Weighted clusters for the spin-1/2 XXZ model in a field on a 3/8-depleted square lattice, J = (1, 1, 1), Δ = 2, h = 2

Spins 1/2 sit on an infinite square lattice with 3/8 of its sites removed. Its 2D cell has five sites (A1, A2, B1, B2, C), and A2(1,0) is A2 shifted by (1,0) cells. Each cell's six bonds form three symmetry classes:
class 1, J₁ = 1: A1–A2, A1–A2(1,0) (making chains)
class 2, J₂ = 1: B1–C, B2–C(0,−1) (making three-site paths)
class 3, J₃ = 1: A1–B2, A2–B1 (making dimers)
H = Σ J (SˣᵢSˣⱼ + SʸᵢSʸⱼ + Δ SᶻᵢSᶻⱼ) − h Σ Sᶻᵢ counts each bond once, with Δ = 2, h = 2 and ħ = 1. Bound the ground-state energy per site, e.

Bounds are rounded outwards (lower ones down, upper ones up), and the levels in the term-by-term sum down. Unless stated otherwise, gaps and percentages come from the printed numbers.

Let t₁, t₂, t₃ be the means of ⟨SˣSˣ + SʸSʸ⟩ over each class, z₁, z₂, z₃ those of ⟨SᶻSᶻ⟩ over each class and m(A), m(B), m(C) those of ⟨Sᶻ⟩ over each letter's sites. Then e = 0.4 t₁ + 0.4 t₂ + 0.4 t₃ + 0.8 z₁ + 0.8 z₂ + 0.8 z₃ − 0.8 m(A) − 0.8 m(B) − 0.4 m(C). Let each bond take the field (2/3)|J| from an A site, |J| from a B site and |J| from a C site. One bond splits by its total Sᶻ, with levels −1, 0, −1/6, 7/6 in class 1; −1, 0, −0.5, 1.5 in class 2; −0.5 ± √(5/18), −1/3, 4/3 in class 3. Term by term, e ≥ −(4/5) × 1 − (2/5) × 1.0271 > −1.2109.

Any state bounds e from above. These repeat a unit along the given cell vectors, perhaps with commuting or disjoint gates on top, so that interval arithmetic can evaluate them on the infinite lattice.
optimized unit | repeated by | e ≤
ten unentangled spins | (1,2) (1,0) | −0.6267
ten spins with 12 commuting gates exp(−iθSᶻSᶻ), one a bond, in local axes | (1,2) (1,0) | −0.7293
one 15-site cluster | (2,1) (1,−1) | −0.7634
one 15-site cluster joined by three 4-site gates | (2,1) (1,−1) | −0.7775

For Anderson's cluster bound, spread one cell's total couplings, 2 for t₁, 2 for t₂, 2 for t₃, 4 for z₁, 4 for z₂, 4 for z₃, −4 for m(A), −4 for m(B) and −2 for m(C), over the matching terms in a cluster, to make an operator W. Averaged over its symmetry copies, ⟨W⟩ = 5e in the ground state, so e ≥ λ/5 for its lowest eigenvalue λ. The weights can be tuned, and other terms added with weights that cancel over equivalent places, since neither changes that average. These are five of 33 clusters tried with tuned weights, each the best trade-off of bound and simplicity in its size range, except IV, picked as a weaker contrast:
I, A1 with its three neighbours and three further sites: A1, B2, C(0,−1), B1(0,−1), A2(0,−1), A2, A2(1,0)
II, A1 with its three neighbours and five further sites: A1, B2, C(0,−1), B1(0,−1), A2(0,−1), A2, A2(1,0), A1(1,0), A1(−1,0)
III, A1 with its three neighbours and seven further sites: A1, B2, C(0,−1), B1(0,−1), A2(0,−1), A2, A2(1,0), B1, B1(1,0), A1(1,0), A1(−1,0)
IV, a dodecagon: A1, A2, B1, C, B2(0,1), A1(0,1), A2(1,1), A1(1,1), B2(1,1), C(1,0), B1(1,0), A2(1,0)
V, A1 with its three neighbours and nine further sites: A1, B2, C(0,−1), B1(0,−1), A2(0,−1), A2, A2(1,0), B1, B1(1,0), A1(1,0), A1(−1,0), C, C(1,0)

The table has certified lower bounds on e, with the number of free weights in brackets. The gap is from a row's best bound to the best trial state's energy, relative to that energy's magnitude, 0.7775.
cluster | sites | bonds by class | equal weights | tuned weights | added pair terms | added three-site terms | gap | seconds
I | 7 | 2+2+2 | −1.0090 | −0.8244 (7) | −0.8231 (11) | −0.8226 (29) | 5.8% | 0.8
II | 9 | 4+2+2 | −0.8840 | −0.8178 (10) | −0.8107 (16) | −0.8065 (42) | 3.7% | 2
III | 11 | 4+2+4 | −1.0482 | −0.8074 (13) | −0.8044 (25) | −0.7985 (83) | 2.7% | 13
IV | 12 | 4+4+4 | −0.8471 | −0.8408 (1) | none free | none free | 8.1% | 2
V | 13 | 4+4+4 | −0.9190 | −0.8017 (16) | −0.7995 (38) | not run | 2.8% | 9
On III, tuned weights close 89% of the gap from −1.0482, added pair terms 1.1% and added three-site terms 2.2%. The 11 sites of III beat the 12 of IV by 0.0423.

Number the sites of I from 1 to 7. Each row's terms share its weight evenly.
for | terms | equal weight | mean in a ground state of that W | tuned weight
t₁ | 1–6, 1–7 | 2 | −0.193 | 2
t₂ | 2–3 | 1 | −0.057 | 1.518
t₂ | 3–4 | 1 | −0.360 | 0.482
t₃ | 1–2 | 1 | −0.165 | 1.801
t₃ | 4–5 | 1 | −0.338 | 0.199
z₁ | 1–6, 1–7 | 4 | −0.212 | 4
z₂ | 2–3 | 2 | 0.098 | 3.069
z₂ | 3–4 | 2 | −0.127 | 0.931
z₃ | 1–2 | 2 | −0.204 | 3.602
z₃ | 4–5 | 2 | −0.110 | 0.398
m(A) | 1 | −1 | −0.382 | −2.848
m(A) | 5 | −1 | 0.264 | −0.113
m(A) | 6, 7 | −2 | 0.457 | −1.039
m(B) | 2 | −2 | 0.457 | −3.359
m(B) | 4 | −2 | 0.015 | −0.641
m(C) | 3 | −2 | 0.231 | −2
Equal weights let m(A) be −0.382 on site 1 but 0.457 on the equivalent site 6. Tuning gives these two terms the weights −2.8 and −0.52, and both means become 0.081 in a mixture of the tuned W's lowest states. For total Sᶻ = −5/2, −3/2, −1/2, 1/2, 3/2, W's lowest levels are 0.3070, −3.3887, −4.1219, −4.1219, −4.1214, and no other sector goes below the least of them. With these rounded weights, interval Cholesky factorization proves W ≥ −4.1220, so e ≥ −0.8244.

That optimum still tells apart operators that the lattice makes equivalent. Added terms equalize the sets (a) and (b) in turn, each the best of up to four tried, using two of the four further free weights.
set | added terms | mean just before its turn | weight
(a) | SˣSˣ + SʸSʸ on 1–3 | 0.103 | −0.29
(a) | SˣSˣ + SʸSʸ on 3–5 | 0.128 | 0.29
(b) | SˣSˣ + SʸSʸ on 1–4 | −0.071 | −0.358
(b) | SˣSˣ + SʸSʸ on 2–5 | −0.052 | 0.358
The 16 earlier weights are now 2, 1.295, 0.705, 1.712, 0.288, 4, 3.149, 0.851, 3.349, 0.651, −2.725, −0.245, −1.03, −3.189, −0.811, −2. With this rounding, W ≥ −4.1159, so e ≥ −0.8232, a gain of 0.0012. With unrounded weights, the two steps bring 39% and 61% of the gain. The table's −0.8231 comes from a separate certificate, with all eleven free weights tuned to seven decimals.

The best lower bound is the table's entry for III with added three-site terms, whose certificate isn't printed. So −0.7985 ≤ e ≤ −0.7775, which is 0.1508 to 0.1718 below the unentangled state's −0.6267. Diagonalizing 15 sites with periods (2,1) (1,−1) gives an uncertified −0.7794.
uncertified mean | optimum of cluster III | best trial state | difference × coefficient in e
t₁ | −0.2332 | −0.1494 | 0.0335
t₂ | −0.2854 | −0.2868 | −0.0006
t₃ | −0.1930 | −0.1598 | 0.0133
z₁ | −0.1254 | −0.1833 | −0.0463
z₂ | −0.1045 | −0.1281 | −0.0189
z₃ | −0.0672 | −0.1125 | −0.0362
m(A) | 0.0858 | 0.0332 | 0.0421
m(B) | 0.2430 | 0.2076 | 0.0283
m(C) | 0.0326 | 0.0185 | 0.0056
The last column adds up to 0.0208, which differs from cluster III's gap of 0.0210 owing to rounding.

Retuning cluster III, without added terms, at other values of h gives these bounds, beside some of its uncertified means:
h | e ≥ | m(A) | m(B) | m(C)
0.5 | −0.7123 | 0.01 | 0.01 | 0.01
1 | −0.7215 | 0.02 | 0.04 | 0.02
1.5 | −0.7526 | 0.05 | 0.18 | 0.01
2.5 | −0.8914 | 0.12 | 0.30 | 0.22
3 | −1.0349 | 0.14 | 0.44 | 0.47
4 | −1.4104 | 0.31 | 0.49 | 0.50
Used as a trial state at another h, the original ground state has energy e + (−0.4 m(A) − 0.4 m(B) − 0.2 m(C))(h − 2), which can't be below that row's bound. Since e ≤ −0.7775, h = 2.5 gives 0.4 m(A) + 0.4 m(B) + 0.2 m(C) ≤ (−0.8914 + 0.7775)/(−0.5) ≤ 0.228 and h = 1 gives 0.4 m(A) + 0.4 m(B) + 0.2 m(C) ≥ (−0.7215 + 0.7775)/1 ≥ 0.056.